Critical couplings of the tail 1/r⁶ + 1/r¹⁰ outside a hard core, from Birman–Schwinger traces

In the continuum in three dimensions, H = −∇² − g v(r) (ħ = 1, mass ½), with v(r) = 1/r⁶ + 1/r¹⁰ outside a hard core at r = 1, where the wavefunction vanishes. Bound states with ℓ = 0 appear at couplings g₁ < g₂ < …. Bound the first two from the sums Tₙ = Σⱼ gⱼ⁻ⁿ, then repeat for ℓ = 1 and for ℓ = 2.

Bounds are rounded outwards (lower ones down, upper ones up). Percentages come from the printed numbers.

At zero energy the decaying radial function is f/r, with f″ = −g v f and f(∞) = 1. It fits the core when the Jost function D(g) = f(1) vanishes. In f = Σ(−g)ⁿfₙ, with f₀ = 1, the step from v fₙ to fₙ₊₁ turns r^(−p) into r^(2−p)/((p − 2)(p − 1)). With D = Σ(−g)ⁿdₙ:

v f₀ = 1/r⁶ + 1/r¹⁰
f₁ = 1/(20r⁴) + 1/(72r⁸)
d₁ = 1/20 + 1/72 = 23/360 ≈ 0.06388889
v f₁ = 1/(20r¹⁰) + 23/(360r¹⁴) + 1/(72r¹⁸)
f₂ = 1/(1440r⁸) + 23/(56160r¹²) + 1/(19584r¹⁶)
d₂ = 1/1440 + 23/56160 + 1/19584 = 4411/3818880 ≈ 0.001155051
d₃ = 31091/3207859200, d₄ ≈ 4.675722×10⁻⁸, d₅ ≈ 1.462680×10⁻¹⁰, d₆ ≈ 3.205327×10⁻¹³

Decimals are shown rounded, and later steps use unrounded values. D is the determinant Π(1 − g/gⱼ) of a positive kernel, so T₁ = d₁, T₂ = d₁T₁ − 2d₂, and so on by Newton's identities:

T₂ = 529/129600 − 4411/1909440 = 6343/3580200 ≈ 0.001771689
T₃ = 145889/1288872000 − 101453/1374796800 + 31091/1069286400 = 77221/1127763000 ≈ 0.00006847272
T₄ ≈ 4.3746460×10⁻⁶ − 2.0463903×10⁻⁶ + 6.192196×10⁻⁷ − 1.870289×10⁻⁷ ≈ 2.760446×10⁻⁶
T₅ ≈ 1.121879×10⁻⁷, T₆ ≈ 4.567335×10⁻⁹

Positivity means Tₙ^(−1/n) < g₁ < Tₙ₋₁/Tₙ. By Bonferroni's inequalities, the first zero of D cut off at order n is a lower bound for odd n and an upper one for even n. A validated node count gives 24.550865 < g₁ < 24.550866, and brackets give each printed bound's relative error, from the middle of that interval.

n | Tₙ^(−1/n) | Tₙ₋₁/Tₙ | zero at order n
1 | 15.6 (36%) | none | 15.6 (36%)
2 | 23.75 (3.3%) | 36.1 (47%) | none
3 | 24.44 (0.45%) | 25.9 (5.5%) | 23.92 (2.6%)
4 | 24.533 (0.073%) | 24.81 (1.1%) | 24.608 (0.23%)
5 | 24.5476 (0.013%) | 24.606 (0.22%) | 24.5478 (0.012%)
6 | 24.55026 (0.0025%) | 24.564 (0.053%) | 24.55099 (0.00051%)

Four traces also define a 2×2 Ritz problem, (T₁ − gT₂)(T₃ − gT₄) = (T₂ − gT₃)², or g² − 272.3356g + 6113.456 = 0. Its roots G₁ ≈ 24.686 and G₂ ≈ 247.65 give g₁ ≤ 24.69, 1.9 times closer than T₃/T₄, and g₂ ≤ 248. Taking G₂⁻⁴ ≈ 2.66×10⁻¹⁰ out of T₄ raises that trace's bound from 24.53325 to g₁ ≥ 24.53384, which removes 3.3% of its error. Taking G₁⁻² ≈ 0.0016410 out of T₂ gives g₂ ≥ 87, which is 19% below the node count's g₂ ≈ 107.02.

For ℓ = 1, the divisor is (p − 2)(p + 1):
v f₀ = 1/r⁶ + 1/r¹⁰
f₁ = 1/(28r⁴) + 1/(88r⁸)
d₁ = 1/28 + 1/88 = 29/616 ≈ 0.04707792
v f₁ = 1/(28r¹⁰) + 29/(616r¹⁴) + 1/(88r¹⁸)
f₂ = 1/(2464r⁸) + 29/(110880r¹²) + 1/(26752r¹⁶)
d₂ = 1/2464 + 29/110880 + 1/26752 = 5939/8426880 ≈ 0.0007047686
d₃ ≈ 5.157567×10⁻⁶, d₄ ≈ 2.234810×10⁻⁸
T₂ = 841/379456 − 5939/4213440 = 32719/40554360 ≈ 0.0008067936
T₃ = 948851/24981485760 − 172231/5190958080 + 359867/23258188800 ≈ 0.00002027583
T₄ ≈ 9.545440×10⁻⁷ − 5.686028×10⁻⁷ + 2.428075×10⁻⁷ − 8.939242×10⁻⁸ ≈ 5.393563×10⁻⁷
Then g² − 375.7649g + 12630.15 = 0, so 36.901 ≤ g₁ ≤ 37.32 and, from T₂, 106 ≤ g₂ ≤ 339.

For ℓ = 2, the divisor is (p − 2)(p + 3):
v f₀ = 1/r⁶ + 1/r¹⁰
f₁ = 1/(36r⁴) + 1/(104r⁸)
d₁ = 1/36 + 1/104 = 35/936 ≈ 0.03739316
v f₁ = 1/(36r¹⁰) + 35/(936r¹⁴) + 1/(104r¹⁸)
f₂ = 1/(3744r⁸) + 35/(190944r¹²) + 1/(34944r¹⁶)
d₂ = 1/3744 + 35/190944 + 1/34944 = 197/411264 ≈ 0.0004790110
d₃ ≈ 3.114693×10⁻⁶, d₄ ≈ 1.226899×10⁻⁸
T₂ = 1225/876096 − 197/205632 = 5737/13031928 ≈ 0.0004402265
T₃ = 28685/1742554944 − 985/54991872 + 1448767/155046528000 ≈ 7.893802×10⁻⁶
T₄ ≈ 2.951742×10⁻⁷ − 2.108734×10⁻⁷ + 1.164682×10⁻⁷ − 4.907595×10⁻⁸ ≈ 1.516931×10⁻⁷
Then g² − 491.8542g + 22693.01 = 0, so 50.67 ≤ g₁ ≤ 51.54 and, from T₂, 125 ≤ g₂ ≤ 441.

In these two cases node counts give g₁ ≈ 36.956 and 50.797, and g₂ ≈ 134.47 and 163.24, so g₂/g₁ goes from 4.36 to 3.64 and 3.21. Bargmann's 1/T₁ now falls short of g₁ by 43% and 47%, and T₂^(−1/2) by 4.7% and 6.2%. Since 51.54 < 87, the first ℓ = 2 level binds before the second ℓ = 0 level.